Choosing operators to bound an ionization energy: the out-of-plane π electrons of propynal with its C1–C2 bond stretched to 2.05 Å

Propynal (C₃H₂O, SMILES C#CC=O, with its heavy atoms numbered from the left), with its C1–C2 bond stretched from 1.20 to 2.05 Å. Bond lengths in Å: C2–C3 1.43; C3–O 1.20. We keep 4 electrons in 4 localized RHF/6-31G* orbitals, and freeze the other 24. Filled in the mean field: 1 = π(C3–O), 2 = π(C2–C3). Empty: 3 = π*(C2–C3–O), 4 = p(C1).

Let a_p and b_p remove an up and a down electron from orbital p, and E_pq = a_p†a_q + b_p†b_q. Then H = Σ h_pq E_pq + ½ Σ (pq|rs) (E_pq E_rs − δ_qr E_ps) is defined by these rounded integrals, with h_pq = h_qp and (pq|rs) = (qp|rs) = (rs|pq). Any others are set to zero. That can drop small repulsion integrals, apart from their mean field, which we add to h. With that and the rounding, this H is only a model of the active space. Energies are in millihartree.
h11 = −1658, h22 = −1415, h33 = −1240, h44 = −649, h12 = −76, h13 = −24, h14 = −27, h23 = 52, h24 = 101, h34 = −29
(11|11) = 624, (11|22) = 262, (11|33) = 483, (11|44) = 135, (22|22) = 497, (22|33) = 359, (22|44) = 244, (33|33) = 516, (33|44) = 165, (44|44) = 591
(12|12) = 12, (13|13) = 126, (14|14) = 3, (23|23) = 69, (24|24) = 21, (34|34) = 3
(11|12) = −8, (11|13) = 109, (11|14) = 27, (11|23) = −77, (11|24) = −25, (11|34) = 18, (22|12) = 3, (22|13) = −50, (22|23) = 70, (22|24) = −53, (22|34) = −19, (33|12) = 21, (33|13) = −21, (33|14) = 13, (33|23) = −62, (33|24) = −37, (33|34) = 6, (44|12) = −8, (44|13) = −14, (44|14) = −19, (44|23) = 36, (44|24) = 55, (44|34) = −8
(12|13) = −32, (12|14) = −2, (12|23) = −15, (13|14) = 12, (13|23) = 2, (13|24) = 5, (13|34) = 7, (14|23) = −3, (14|24) = −4, (23|24) = −9, (23|34) = −12, (24|34) = 3

Let E₁ be the lowest energy of this finite-basis H for 4 electrons with total spin 0 (sector 1), and E₂ that for 3 electrons with total spin 1/2 (sector 2), in the same orbitals. To bound E₂ − E₁ we need both energies from both sides. ⟨H⟩ is linear in the moments γ_pq = ⟨E_pq⟩ and Γ(pq|rs) = ⟨E_pq E_rs⟩ − δ_qr γ_ps, the spin-free one- and two-electron reduced density matrices (RDMs). As H is real, we can take the state to be real, with γ_pq = γ_qp and Γ(pq|rs) = Γ(rs|pq) = Γ(qp|sr). Minimizing ⟨H⟩ over all values of the moments that meet a chosen set of necessary conditions is a semidefinite program, and gives a lower bound (the variational 2-RDM method, or bootstrap).

Our operators are the excitations E_pq, the triplet excitations M_pq = √6 b_p†a_q, the singlet pairs S_pq = b_q a_p + b_p a_q, the triplet pairs T_pq = √6 a_q a_p, the hole pairs S† and T†, and c_p = √2 a_p and c†. The square roots only clear fractions. Averaging a state over all directions of its spin leaves γ and Γ unchanged, so we always do so, for trial states too. Then γ and Γ determine the averages of our operators' products. Normal ordering gives
⟨E_pq†E_rs⟩ = δ_pr γ_qs + Γ(qp|rs)
⟨M_pq†M_rs⟩ = 3δ_pr γ_qs − Γ(qp|rs) − 2Γ(qs|rp)
⟨S_pq†S_rs⟩ = Γ(pr|qs) + Γ(ps|qr)
⟨T_pq†T_rs⟩ = Γ(pr|qs) − Γ(ps|qr)
For holes, add 2δ_pq w_rs + 2δ_rs w_pq − δ_ps w_rq − δ_rq w_ps to each Γ(pq|rs), where w = δ − γ.

The N-representability conditions that we impose are:
- Sum rules, two for the number of electrons and one for the total spin: in sector 1, Σ γ_pp = 4, Σ_r Γ(pq|rr) = 3γ_pq and Σ_r Γ(pr|rq) = 0, and in sector 2, Σ γ_pp = 3, Σ_r Γ(pq|rr) = 2γ_pq and Σ Γ(pq|qp) = 0.
- Box bounds: 0 ≤ γ_pp ≤ 2, 0 ≤ Γ(pp|qq) ≤ 4, and any other γ is within ±1 and Γ within ±2.
- ⟨A†A⟩ ≥ 0 for each single operator A above.
- The square O†O has ⟨O†O⟩ ≥ 0 for every real combination O of the operators in a chosen basis, so that their moment matrix ⟨A†B⟩ is positive semidefinite. It has a block for each type of operator, and the constant 1 counts as type E. Complete blocks give the P (S, T), Q (S†, T†) and G (E, M) conditions.

This H is small enough to diagonalize, so we do that first. To make a trial state for each sector, we take the main kets of its exact lowest state, and optimize and round their amplitudes. Each trial state, which we don't normalize, gives an upper bound. In its kets, pq creates the singlet pair a_p†b_q† + a_q†b_p†, pp creates a_p†b_p†, and a lone p creates a_p†.
ψ₁ = 200|11 22⟩ − 26|22 33⟩ − 13|11 33⟩ − 6|13 22⟩ − 4|11 44⟩ − 4|22 34⟩ + 3|11 24⟩ + 3|11 34⟩ − 2|12 33⟩ − 2|14 22⟩ − |12 44⟩ − |13 24⟩ + |14 23⟩ − |24 33⟩
Its energy is U₁ ≈ −4023.525, and its correlation energy, counted from its first ket, is 23. The orbitals hold 1.96, 1.99, 0.04 and 0.00 electrons, each rounded separately.

ψ₂ = 100|11 2⟩ − 55|22 1⟩ − 16|33 2⟩ + 15|11 3⟩ − 14|22 3⟩ − 10|11 4⟩ − 8|13 2⟩ + 6|23 1⟩ + 6|33 1⟩ − 3|22 4⟩ + 3|24 1⟩ − 2|12 4⟩ + 2|33 4⟩ − 2|34 2⟩ − |34 1⟩
Its energy is U₂ ≈ −3688.240, and its correlation energy, counted from the determinant of its most occupied natural orbitals, is 45. The orbitals hold 1.69, 1.20, 0.09 and 0.01 electrons, each rounded separately. We also solve each sector with complete blocks beforehand, and use those bounds and the exact energies to decide when to stop.

Each sector's gap is its U minus its lower bound, a gain is a rise of that bound, and the window on E₂ − E₁ is the sum of the two gaps. We use one basis for both sectors. We start with the operators that come nearest to annihilating ψ₁:
Block E: all but the constant, E11, E22, E31, E32, E41 and E42
Block M: all but M31, M32, M41 and M42
Block S: all but S11, S12 and S22
Block S†: all but S33†, S34† and S44†
Block T: all but T12
Block T†: all but T34†
Block c: c3, c4
Block c†: c1†, c2†
The bounds are then −4579 and −4258.

At each step we look for single operators or groups of up to three that would rule out either sector's minimizer, and shortlist them by cheap estimates that use the trial states. We try each candidate by solving both sectors again, and keep the one that narrows the window most per operator. Those that we show or work through are picked afterwards: the winner, the best for each sector alone, and a sample that favours the better ones. We give each with the lowest eigenvalue that its block would have at each sector's minimizer. It can gain only where that is negative. Choices are made before rounding, and ties or very near ties are broken arbitrarily. Gains, losses and computed bounds follow from the rounded gaps, so a very small gain or loss shows as zero. Moments, matrix entries, weights and other diagnostics are each rounded from unrounded values, so they can disagree in the last digits, or show as zero when small. Numbers are computed in floating point unless they are called proved. Proved bounds are rounded outwards, and their differences come from the printed numbers. By the minimizer we mean the optimal moments, taken near their analytic centre if they aren't unique.

The dual solution is a certificate: it writes ⟨H⟩ as the bound plus nonnegative terms, such as weighted squares. A term's slack is its value in ψ, so the slacks add up to the gap and show where the bound, or ψ, falls short. In a tight certificate, an operator's square can therefore have a large weight only if the operator nearly annihilates ψ. A certificate's split into squares isn't unique, so squares that we quote in different places can come from different splits.

Step 1. The gaps are 555 and 570. We try 17 candidates, and show 6.
The minimizer in sector 2 has Γ(23|23) = −2 (−0.05 in ψ₂; coefficient 69 in ⟨H⟩, counting every term with this moment), Γ(13|13) = −2 (−0.23 in ψ₂; coefficient 126 in ⟨H⟩), γ11 = 1.64, γ22 = 1.18, γ33 = 0.15, Γ(11|11) = 1.34, Γ(12|12) = −0.05, Γ(22|22) = 0.43 and Γ(33|33) = 0.05. For O = S11† + S22† + S33†,
⟨O†O⟩ = [4 − 4γ11 + 2Γ(11|11)] + [4 − 4γ22 + 2Γ(22|22)] + [4 − 4γ33 + 2Γ(33|33)] + 4Γ(12|12) + 4Γ(13|13) + 4Γ(23|23) = 0.12 + 0.14 + 3.50 − 0.20 − 8.00 − 8.00 = −12.44, against 2.7 in ψ₂.
add | eigenvalue in sector 1 | in sector 2 | gain in sector 1 | in sector 2
E32 | −3.1 | −3.4 | 179 | 168
E42 | −3.1 | −3.4 | 110 | 113
M32 | −8.0 | −9.0 | 185 | 182
M41 | −8.0 | −8.4 | 78 | 78
S11 | −5.2 | −5.7 | 281 | 280
S33† | −5.2 | −5.4 | 367 | 348
We keep S33†, which puts a singlet pair into π*(C2–C3–O). To see why S11† and S33† go together, note that S11†|22 33⟩ = S33†|11 22⟩. These kets have amplitudes −26 and 200 in ψ₁, so they cancel in S11† + 0.13 S33†. Its square averages to 0.0032 in ψ₁, against 0.069 for S11† alone. The new certificate in sector 1 has S33† in the square of S11† + 0.55 S22† + 0.24 S33† − 0.11 S24† + …, with weight 132, and its cross terms with S33† supply all of the coefficient 126 of Γ(13|13) in ⟨H⟩.

Step 2. The gaps are 187.5 and 222.4. We try 16 candidates, and show 9.
Sector 1. Terms with most slack, taking at most one from each block: 24(2 + Γ(13|14)) has 47; 21(2 + Γ(24|24)) has 41; 18(2 − Γ(23|24)) has 35.
Sector 2. Slack in each block or other part of the certificate, leaving out any that rounds to zero: box bounds 179, E 6, M 8, S 5, S† 23, T† 1.
Sector 2. Terms with most slack: 24(2 + Γ(13|14)) has 47; 21(2 + Γ(24|24)) has 42; 18(2 − Γ(23|24)) has 36.
Sector 2. The off-diagonal moments that lower the minimizer's energy most, relative to ψ₂, are Γ(13|14) = −2 (−0.03 in ψ₂; coefficient 24 in ⟨H⟩), Γ(24|24) = −2 (0.00 in ψ₂; coefficient 21 in ⟨H⟩), γ24 = −0.31 (−0.11 in ψ₂; coefficient 202 in ⟨H⟩) and Γ(11|13) = −0.35 (−0.16 in ψ₂; coefficient 218 in ⟨H⟩).
The minimizer in sector 2 has Γ(14|14) = −2 (0.00 in ψ₂; coefficient 3 in ⟨H⟩) and Γ(14|24) = 2 (0.00 in ψ₂; coefficient −8 in ⟨H⟩). For A = M41, B = M14 and C = M24,
⟨A†A⟩ = 3γ11 − 2Γ(11|44) − Γ(14|41) = 4.69
⟨A†B⟩ = −3Γ(14|14) = 6, ⟨B†B⟩ = 3γ44 − 2Γ(11|44) − Γ(14|41) = 0.16
⟨A†C⟩ = −3Γ(14|24) = −6, ⟨B†C⟩ = −2Γ(12|44) − Γ(14|42) = −0.03, ⟨C†C⟩ = 3γ44 − 2Γ(22|44) − Γ(24|42) = 0.18
So O = A − 0.9B + 0.9C has ⟨O†O⟩ = −17, against 5.1 in ψ₂.
add | eigenvalue 1 | eigenvalue 2 | gain 1 | gain 2
E31 | −2.0 | −2.2 | 65.4 | 72.9
E31, E32 | −3.2 | −3.5 | 114.3 | 126.9
E32 | −2.0 | −2.3 | 49.4 | 55.9
E42 | −3.1 | −3.4 | 105.0 | 111.1
M31 | −4.1 | −4.5 | 52.4 | 59.0
M41 | −8.0 | −8.4 | 72.3 | 74.4
S34† | −4.8 | −4.8 | 82.5 | 86.8
S44† | −5.2 | −5.2 | 62.6 | 64.0
T12 | −2.1 | −2.9 | 22.1 | 24.5
We keep E42, which moves an electron from π(C2–C3) to p(C1).

Step 3. The gaps are 82.5 and 111.3. We try 14 candidates, and show 8.
Sector 1. Slack by part: box bounds 65, E 9, M 2, S 1, S† 6.
Sector 1. Terms with most slack: 24(2 + Γ(13|14)) has 47; 6.0(2 − Γ(14|23)) has 12.
Sector 1. Off the diagonal, the energy is lowered most by Γ(13|14) = −2 (−0.04 in ψ₁; coefficient 24 in ⟨H⟩), Γ(11|13) = −0.12 (−0.06 in ψ₁; coefficient 218 in ⟨H⟩), Γ(23|23) = −0.31 (−0.13 in ψ₁; coefficient 69 in ⟨H⟩) and Γ(14|23) = 2 (0.03 in ψ₁; coefficient −6 in ⟨H⟩).
The minimizer in sector 2 has Γ(14|14) = −2 (0.00 in ψ₂; coefficient 3 in ⟨H⟩), Γ(11|11) = 1.33 and Γ(44|44) = 0.00. For O = S44 + 0.7 S11,
⟨O†O⟩ = 2Γ(44|44) + 0.98Γ(11|11) + 2.8Γ(14|14) = 0.00 + 1.30 − 5.60 = −4.30, against 1.4 in ψ₂.
add | eigenvalue 1 | eigenvalue 2 | gain 1 | gain 2
E32 | −1.3 | −1.5 | 16.6 | 22.0
M31 | −4.8 | −5.3 | 58.9 | 66.7
M41 | −6.2 | −6.5 | 55.8 | 55.9
S11 | −4.1 | −4.6 | 57.8 | 75.7
S12 | −1.1 | −1.6 | 9.8 | 12.5
S34† | −3.5 | −3.6 | 58.0 | 58.4
T12 | −0.71 | −1.0 | 10.6 | 9.2
T34† | −0.71 | −0.71 | 10.6 | 8.8
We keep S11, which takes a singlet pair from π(C3–O). Note that S33|33 2⟩ = S11|11 2⟩. These kets have amplitudes −16 and 100 in ψ₂, so they cancel in S33 + 0.16 S11. Its square averages to 0.012 in ψ₂, against 0.083 for S33 alone. The new certificate in sector 2 has S11 in the square of S33 − 0.77 S23 + 0.72 S13 + 0.38 S11 + 0.33 S34 + …, with weight 48, and its cross terms with S11 supply all of the coefficient 24 of Γ(13|14) in ⟨H⟩.

Step 4. The gaps are 24.68 and 35.6. We try 15 candidates, and show 5.
Sector 1. Terms with most slack: 6.0(2 − Γ(14|23)) has 12; the square of E24 − 0.83 E23 + 0.52 E13 − 0.41 E14 + … with weight 40 has 5; the square of S22† + 0.43 S11† − 0.22 S24† + 0.21 S33† + … with weight 88 has 2.9.
Sector 1. Off the diagonal, the energy is lowered most by Γ(14|23) = 2 (0.03 in ψ₁; coefficient −6 in ⟨H⟩), Γ(23|23) = −0.29 (−0.13 in ψ₁; coefficient 69 in ⟨H⟩), Γ(24|24) = −0.30 (−0.04 in ψ₁; coefficient 21 in ⟨H⟩) and Γ(22|23) = −0.026 (−0.001 in ψ₁; coefficient 140 in ⟨H⟩).
The minimizer in sector 2 has γ24 = −0.1556 (−0.11 in ψ₂; coefficient 202 in ⟨H⟩), Γ(24|24) = −0.101 (0.00 in ψ₂; coefficient 21 in ⟨H⟩), γ12 = 0.406, γ22 = 1.202, γ44 = 0.0450, Γ(12|21) = −0.929, Γ(12|24) = −0.080, Γ(12|42) = −0.0305 and Γ(24|42) = −0.0057. For O = E24 − 0.3 E12 + 0.1 E42 + 0.3,
⟨O†O⟩ = [γ44 + Γ(24|42)] + 0.09[γ22 + Γ(12|21)] + 0.01[γ22 + Γ(24|42)] + 0.09 − 0.6Γ(12|42) + 0.2Γ(24|24) + 0.66γ24 − 0.06Γ(12|24) − 0.18γ12 = 0.1658 (diagonal) − 0.1729 (cross terms) = −0.0071, against 0.025 in ψ₂.
add | eigenvalue 1 | eigenvalue 2 | gain 1 | gain 2
1 | −0.00057 | −0.026 | 0.03 | 0.8
E32 | −1.3 | −1.5 | 14.27 | 16.1
S12 | −1.1 | −1.8 | 11.20 | 19.3
S44† | −0.11 | −0.019 | 2.10 | 1.0
T12 | −0.66 | −0.95 | 9.09 | 10.2
We keep S12, which takes a singlet pair from π(C3–O) and π(C2–C3).

Step 5. The gaps are 13.48 and 16.25. We try 18 candidates, and show 7.
Sector 2. Terms with most slack: the square of S22† + 0.33 S11† + 0.3 S12† + 0.23 S23† + … with weight 88 has 6.4; the square of M13 + 0.96 M12 − 0.7 M23 + 0.61 M34 + … with weight 11 has 3.0; the square of E44 + 0.78 E24 − 0.77 E23 + 0.71 E13 + … with weight 41 has 3.0.
The minimizer in sector 1 has Γ(24|24) = −0.31 (−0.04 in ψ₁; coefficient 21 in ⟨H⟩) and Γ(14|23) = 0.51 (0.03 in ψ₁; coefficient −6 in ⟨H⟩). For A = M24, B = M42 and C = M31,
⟨A†A⟩ = 3γ44 − 2Γ(22|44) − Γ(24|42) = 0.10
⟨A†B⟩ = −3Γ(24|24) = 0.93, ⟨B†B⟩ = 3γ22 − 2Γ(22|44) − Γ(24|42) = 5.77
⟨A†C⟩ = −Γ(13|24) − 2Γ(14|23) = −0.78, ⟨B†C⟩ = −2Γ(12|43) − Γ(13|42) = 0.00, ⟨C†C⟩ = 3γ11 − 2Γ(11|33) − Γ(13|31) = 5.79
So O = A − 0.2B + 0.1C has ⟨O†O⟩ = −0.14, against 0.25 in ψ₁.
add | eigenvalue 1 | eigenvalue 2 | gain 1 | gain 2
E11 | −0.00020 | −0.011 | 0.01 | 0.19
E22 | −0.0015 | −0.031 | 0.07 | 0.65
E32 | −0.14 | −0.065 | 4.15 | 2.40
M31, M42 | −0.33 | −0.063 | 1.88 | 1.04
S22 | −0.17 | −0.46 | 5.94 | 11.13
S44† | −0.094 | −0.028 | 2.07 | 1.49
T12 | −0.058 | −0.027 | 0.66 | 0.25
We keep S22, which takes a singlet pair from π(C2–C3). Note that S22|22 1⟩ = −2 S12|11 2⟩. These kets have amplitudes −55 and 100 in ψ₂, so they cancel in S22 − 1.1 S12. Its square averages to 0.32 in ψ₂, against 0.91 for S22 alone. The new certificate in sector 2 has S22 in the square of S23 + 0.97 S13 + 0.77 S22 − 0.73 S12 + 0.29 S33 + …, with weight 47, and its cross terms with S22 supply 42 of the coefficient 69 of Γ(23|23) in ⟨H⟩.

Step 6. The gaps are 7.54 and 5.12. We try 18 candidates, and show 5.
The minimizer in sector 1 has Γ(13|24) = −0.33 (−0.03 in ψ₁; coefficient 10 in ⟨H⟩), γ11 = 1.93, γ33 = 0.07, γ44 = 0.031, Γ(13|13) = −0.27, Γ(13|31) = 0.00, Γ(13|42) = 0.002 and Γ(24|42) = 0.000. For O = E24 + 0.6 E13 + 0.2 E31,
⟨O†O⟩ = [γ44 + Γ(24|42)] + 0.36[γ33 + Γ(13|31)] + 0.04[γ11 + Γ(13|31)] + 1.2Γ(13|42) + 0.4Γ(13|24) + 0.24Γ(13|13) = 0.031 + 0.025 + 0.077 + 0.002 − 0.132 − 0.065 = −0.062, against 0.025 in ψ₁.
add | eigenvalue 1 | eigenvalue 2 | gain 1 | gain 2
E22 | −0.0020 | −0.0066 | 0.08 | 0.29
E31 | −0.079 | −0.012 | 3.03 | 0.51
M31 | −0.062 | −0.038 | 1.24 | 1.95
T12 | −0.047 | −0.033 | 0.65 | 0.78
T34† | −0.047 | 0.014 | 0.65 | 0.00
We keep E31, which moves an electron from π(C3–O) to π*(C2–C3–O). Note that E13|22 33⟩ = E31|11 22⟩. These kets have amplitudes −26 and 200 in ψ₁, so they cancel in E13 + 0.13 E31. Its square averages to 0.0051 in ψ₁, against 0.038 for E13 alone. The new certificate in sector 1 has E31 in the square of E13 + 0.75 E24 − 0.63 E21 + 0.2 E31 + …, with weight 32, and its cross terms with E31 supply 10 of the coefficient 10 of Γ(13|24) in ⟨H⟩.

Step 7. The gaps are 4.51 and 4.61. We try 19 candidates, and show 7.
Sector 1. Terms with most slack: the square of S34 − 0.44 S33 + 0.31 S13 − 0.19 S44 + … with weight 57 has 1.3; the square of E13 − 0.88 E23 + 0.8 E24 − 0.72 E21 + … with weight 22 has 1.0; the square of M21 + 0.48 M12 + 0.46 M33 + 0.26 M23 + … with weight 28 has 0.6.
The minimizer in sector 1 has Γ(14|23) = 0.233 (0.03 in ψ₁; coefficient −6 in ⟨H⟩), Γ(23|23) = −0.179 (−0.13 in ψ₁; coefficient 69 in ⟨H⟩), γ22 = 1.97, γ33 = 0.057, γ44 = 0.034, Γ(14|32) = −0.003, Γ(14|41) = 0.008 and Γ(23|32) = −0.038. For O = E23 − 0.8 E14 + 0.2 E32,
⟨O†O⟩ = [γ33 + Γ(23|32)] + 0.64[γ44 + Γ(14|41)] + 0.04[γ22 + Γ(23|32)] − 1.6Γ(14|32) + 0.4Γ(23|23) − 0.32Γ(14|23) = 0.0190 + 0.0269 + 0.0773 + 0.0048 − 0.0716 − 0.0746 = −0.0182, against 0.032 in ψ₁.
add | eigenvalue 1 | eigenvalue 2 | gain 1 | gain 2
E32 | −0.035 | −0.014 | 1.71 | 0.44
M31 | −0.033 | −0.037 | 0.68 | 1.82
M31, M32, M42 | −0.074 | −0.042 | 1.85 | 2.19
M31, M42 | −0.050 | −0.038 | 1.07 | 1.83
M32 | −0.017 | −0.0092 | 0.39 | 0.10
M42 | −0.018 | −0.0022 | 0.35 | 0.03
T34† | −0.00067 | 0.014 | 0.00 | 0.00
We keep M31, which moves an electron from π(C3–O) to π*(C2–C3–O) and flips its spin. Note that M13|33 2⟩ = −M31|11 2⟩. These kets have amplitudes −16 and 100 in ψ₂, so they cancel in M13 − 0.16 M31. Its square averages to 0.077 in ψ₂, against 0.17 for M13 alone. The new certificate in sector 2 has M31 in the square of M13 + 0.47 M23 + 0.41 M14 − 0.21 M31 + …, with weight 54, and its cross terms with M31 supply 69 of the coefficient 126 of Γ(13|13) in ⟨H⟩.

Step 8. The gaps are 3.83 and 2.791. We try 18 candidates, and show 10.
Sector 2. Terms with most slack: the square of M13 + 0.47 M14 + 0.47 M23 − 0.26 M22 + … with weight 52 has 1.1; the square of S24 − 0.74 S23 + 0.46 S13 + 0.37 S14 + … with weight 62 has 0.6.
The minimizer in sector 1 has Γ(14|23) = 0.19 (0.03 in ψ₁; coefficient −6 in ⟨H⟩) and Γ(23|23) = −0.17 (−0.13 in ψ₁; coefficient 69 in ⟨H⟩). For A = E23, B = E14 and C = E32,
⟨A†A⟩ = γ33 + Γ(23|32) = 0.019
⟨A†B⟩ = Γ(14|32) = 0.0002, ⟨B†B⟩ = γ44 + Γ(14|41) = 0.039
⟨A†C⟩ = Γ(23|23) = −0.168, ⟨B†C⟩ = Γ(14|23) = 0.195, ⟨C†C⟩ = γ22 + Γ(23|32) = 1.94
So O = A − 0.6B + 0.15C has ⟨O†O⟩ = −0.0091, against 0.013 in ψ₁.
add | eigenvalue 1 | eigenvalue 2 | gain 1 | gain 2
1 | −0.0040 | −0.0039 | 0.14 | 0.073
E11 | −0.0041 | −0.0049 | 0.13 | 0.090
E32 | −0.026 | −0.0085 | 1.24 | 0.279
E41 | −0.016 | −0.00039 | 0.50 | 0.017
M32 | −0.011 | −0.012 | 0.25 | 0.332
M32, M41 | −0.018 | −0.016 | 0.47 | 0.681
M42 | −0.020 | −0.00068 | 0.39 | 0.014
S34† | −0.022 | −0.0061 | 0.64 | 0.188
T12 | −0.0010 | −0.016 | 0.01 | 0.243
T34† | −0.0010 | 0.038 | 0.01 | 0.000
We keep E32, which moves an electron from π(C2–C3) to π*(C2–C3–O). The new certificate in sector 1 has E32 in the square of E23 + 0.43 E44 − 0.38 E24 + 0.1 E32 + …, with weight 61, and its cross terms with E32 supply 12 of the coefficient 69 of Γ(23|23) in ⟨H⟩.

Step 9. The gaps are 2.593 and 2.512. We try 16 candidates, and show 11.
Sector 1. Slack by part: E 0.84, M 0.54, S 0.84, S† 0.23, T 0.07, T† 0.07.
The minimizer in sector 2 has Γ(11|24) = −0.183 (−0.173 in ψ₂; coefficient −50 in ⟨H⟩) and Γ(13|41) = 0.005 (0.009 in ψ₂; coefficient 24 in ⟨H⟩). For A = T14, B = T34, C = T13 and D = T12,
⟨A†A⟩ = Γ(11|44) − Γ(14|41) = 0.0290
⟨A†B⟩ = Γ(13|44) − Γ(14|43) = 0.0003, ⟨B†B⟩ = Γ(33|44) − Γ(34|43) = 0.0007
⟨A†C⟩ = Γ(11|34) − Γ(13|41) = −0.0200, ⟨B†C⟩ = Γ(13|34) − Γ(14|33) = 0.003, ⟨C†C⟩ = Γ(11|33) − Γ(13|31) = 0.048
⟨A†D⟩ = Γ(11|24) − Γ(12|41) = −0.289, ⟨B†D⟩ = Γ(13|24) − Γ(14|23) = −0.017, ⟨C†D⟩ = Γ(11|23) − Γ(12|31) = 0.250, ⟨D†D⟩ = Γ(11|22) − Γ(12|21) = 2.81
So O = A + 0.7B − 0.3C + 0.13D has ⟨O†O⟩ = −0.0054, against 0.0051 in ψ₂.
add | eigenvalue 1 | eigenvalue 2 | gain 1 | gain 2
1 | −0.00076 | −0.0051 | 0.031 | 0.078
E11, E22 | −0.013 | −0.0079 | 0.608 | 0.318
E22 | −0.00091 | −0.0039 | 0.045 | 0.080
E41 | −0.0048 | −0.000044 | 0.212 | 0.001
M32 | −0.012 | −0.0060 | 0.348 | 0.139
M41 | −0.0064 | −0.0057 | 0.085 | 0.303
M42 | −0.0077 | −0.0015 | 0.125 | 0.036
S34† | −0.015 | −0.0071 | 0.483 | 0.237
S44† | −0.0030 | −0.00063 | 0.196 | 0.047
T12 | −0.000011 | −0.0037 | 0.000 | 0.026
T34† | −0.000011 | 0.041 | 0.000 | 0.000
We keep S34†, which puts a singlet pair into π*(C2–C3–O) and p(C1).

Step 10. The gaps are 2.110 and 2.275. We try 15 candidates, and show 7.
add | eigenvalue 1 | eigenvalue 2 | gain 1 | gain 2
E11, E22, E41 | −0.010 | −0.0067 | 0.616 | 0.199
E22 | −0.00048 | −0.0015 | 0.030 | 0.046
M32 | −0.014 | −0.0054 | 0.356 | 0.111
M32, M41, M42 | −0.025 | −0.0085 | 0.621 | 0.408
M32, M42 | −0.022 | −0.0060 | 0.566 | 0.205
M41 | −0.0047 | −0.0040 | 0.035 | 0.235
M42 | −0.010 | −0.0011 | 0.078 | 0.029
We keep M32, which moves an electron from π(C2–C3) to π*(C2–C3–O) and flips its spin.

Step 11. The gaps are 1.754 and 2.164. We try 11 candidates, and show 6.
Sector 2. Slack by part: E 0.24, M 1.01, S 0.51, S† 0.36, T 0.04.
The minimizer in sector 1 has γ23 = −0.022 (−0.001 in ψ₁; coefficient 104 in ⟨H⟩) and Γ(11|33) = 0.010 (0.020 in ψ₁). For A = T13†, B = T14†, C = T12† and D = T34†,
⟨A†A⟩ = 6 − 3γ11 − 3γ33 + Γ(11|33) − Γ(13|31) = 0.00823
⟨A†B⟩ = −3γ34 + Γ(11|34) − Γ(13|41) = −0.02574, ⟨B†B⟩ = 6 − 3γ11 − 3γ44 + Γ(11|44) − Γ(14|41) = 0.0969
⟨A†C⟩ = −3γ23 + Γ(11|23) − Γ(12|31) = 0.0093, ⟨B†C⟩ = −3γ24 + Γ(11|24) − Γ(12|41) = −0.0109, ⟨C†C⟩ = 6 − 3γ11 − 3γ22 + Γ(11|22) − Γ(12|21) = 0.034
⟨A†D⟩ = 3γ14 + Γ(13|34) − Γ(14|33) = −0.121, ⟨B†D⟩ = −3γ13 + Γ(13|44) − Γ(14|43) = 0.149, ⟨C†D⟩ = Γ(13|24) − Γ(14|23) = −0.15, ⟨D†D⟩ = 6 − 3γ33 − 3γ44 + Γ(33|44) − Γ(34|43) = 5.84
So O = A + 0.23B − 0.15C + 0.01D has ⟨O†O⟩ = −0.00046, against 0.0014 in ψ₁.
add | eigenvalue 1 | eigenvalue 2 | gain 1 | gain 2
1 | −0.00058 | −0.0027 | 0.044 | 0.062
E22 | −0.00078 | −0.0016 | 0.062 | 0.049
M41 | −0.0017 | −0.0045 | 0.008 | 0.293
M42 | −0.014 | −0.0019 | 0.210 | 0.094
S44† | −0.0049 | −0.00059 | 0.230 | 0.042
T34† | −0.00068 | 0.035 | 0.011 | 0.000
We keep M42, which moves an electron from π(C2–C3) to p(C1) and flips its spin.

Step 12. The gaps are 1.544 and 2.070. We try 9 candidates, and show 5.
Sector 1. Terms with most slack: the square of M23 + 0.67 M21 + 0.66 M34 − 0.52 M24 + … with weight 18 has 0.23; the square of E21 + 0.62 E23 − 0.61 E13 − 0.48 E12 + … with weight 39 has 0.21.
add | eigenvalue 1 | eigenvalue 2 | gain 1 | gain 2
1 | −0.00035 | −0.0038 | 0.021 | 0.070
E11 | −0.00027 | −0.0057 | 0.015 | 0.106
E11, E22 | −0.0075 | −0.0077 | 0.340 | 0.203
M41 | −0.0063 | −0.0042 | 0.055 | 0.203
S44† | −0.0027 | −0.00053 | 0.136 | 0.038
We keep E11 and E22. The new certificate in sector 1 has E22 in the square of E23 − 0.46 E34 − 0.38 E14 + 0.33 E22 + …, with weight 60.

With 13 operators added, the gaps are 1.204 and 1.867. We stop here, because little is left to gain in this way. Complete blocks would leave 0.981 and 1.685. This is what each of the earlier choices is now worth:
operators | loss in sector 1 if removed | in sector 2
S33† | 3.86 | 0.591
E42 | 0.228 | 0.054
S11 | 6.95 | 6.08
S12 | 0.380 | 0.122
S22 | 2.20 | 0.587
E31 | 1.421 | 0.155
M31 | 0.121 | 1.75
E32 | 0.602 | 0.206
S34† | 0.360 | 0.117
M32 | 0.365 | 0.158
M42 | 0.150 | 0.120

The sum-of-squares certificate for the conditions that we chose, rounded to rational numbers and verified in exact arithmetic, proves E₁ ≥ −4024.729. These are some of its main squares:
weight | operator | slack
178 | S13† + 0.41 S11† − 0.16 S12† + 0.14 S23† + … | 0.03
94 | S33 + 0.24 S24 + 0.14 S11 + 0.13 S34 + … | 0.16
81 | S11† + 0.28 S22† + 0.25 S12† + 0.15 S33† + … | 0.04
52 | E13 − 0.64 E21 + 0.37 E12 + 0.33 E44 + … | 0.18
Since S13† puts an electron into the nearly full π(C3–O), it nearly annihilates ψ₁, and its square averages to only 0.0050 there.

The sum-of-squares certificate for the conditions that we chose, rounded to rational numbers and verified in exact arithmetic, proves E₂ ≥ −3690.108. These are some of its main squares:
weight | operator | slack
171 | S13 + 0.39 S23 − 0.19 S33 − 0.15 S12 + … | 0.03
82 | M13 − 0.46 M44 + 0.42 M23 − 0.18 M22 + … | 0.92
47 | S23 + 0.49 S22 − 0.35 S12 − 0.32 S14 + … | 0.03
41 | E22 − 0.88 E13 + 0.8 E23 − 0.8 E11 + … | 0.23
Since M13 takes an electron from the nearly empty π*(C2–C3–O), it nearly annihilates ψ₂, and its square averages to only 0.17 there.

With the trial states, we have proved −4024.729 ≤ E₁ ≤ −4023.524 and −3690.108 ≤ E₂ ≤ −3688.240, and so 333.416 ≤ E₂ − E₁ ≤ 336.489. In particular, sector 1 is the lower. This holds for this rounded H, and is not a bound for the real molecule. Our earlier diagonalization gave E₂ − E₁ ≈ 335.199.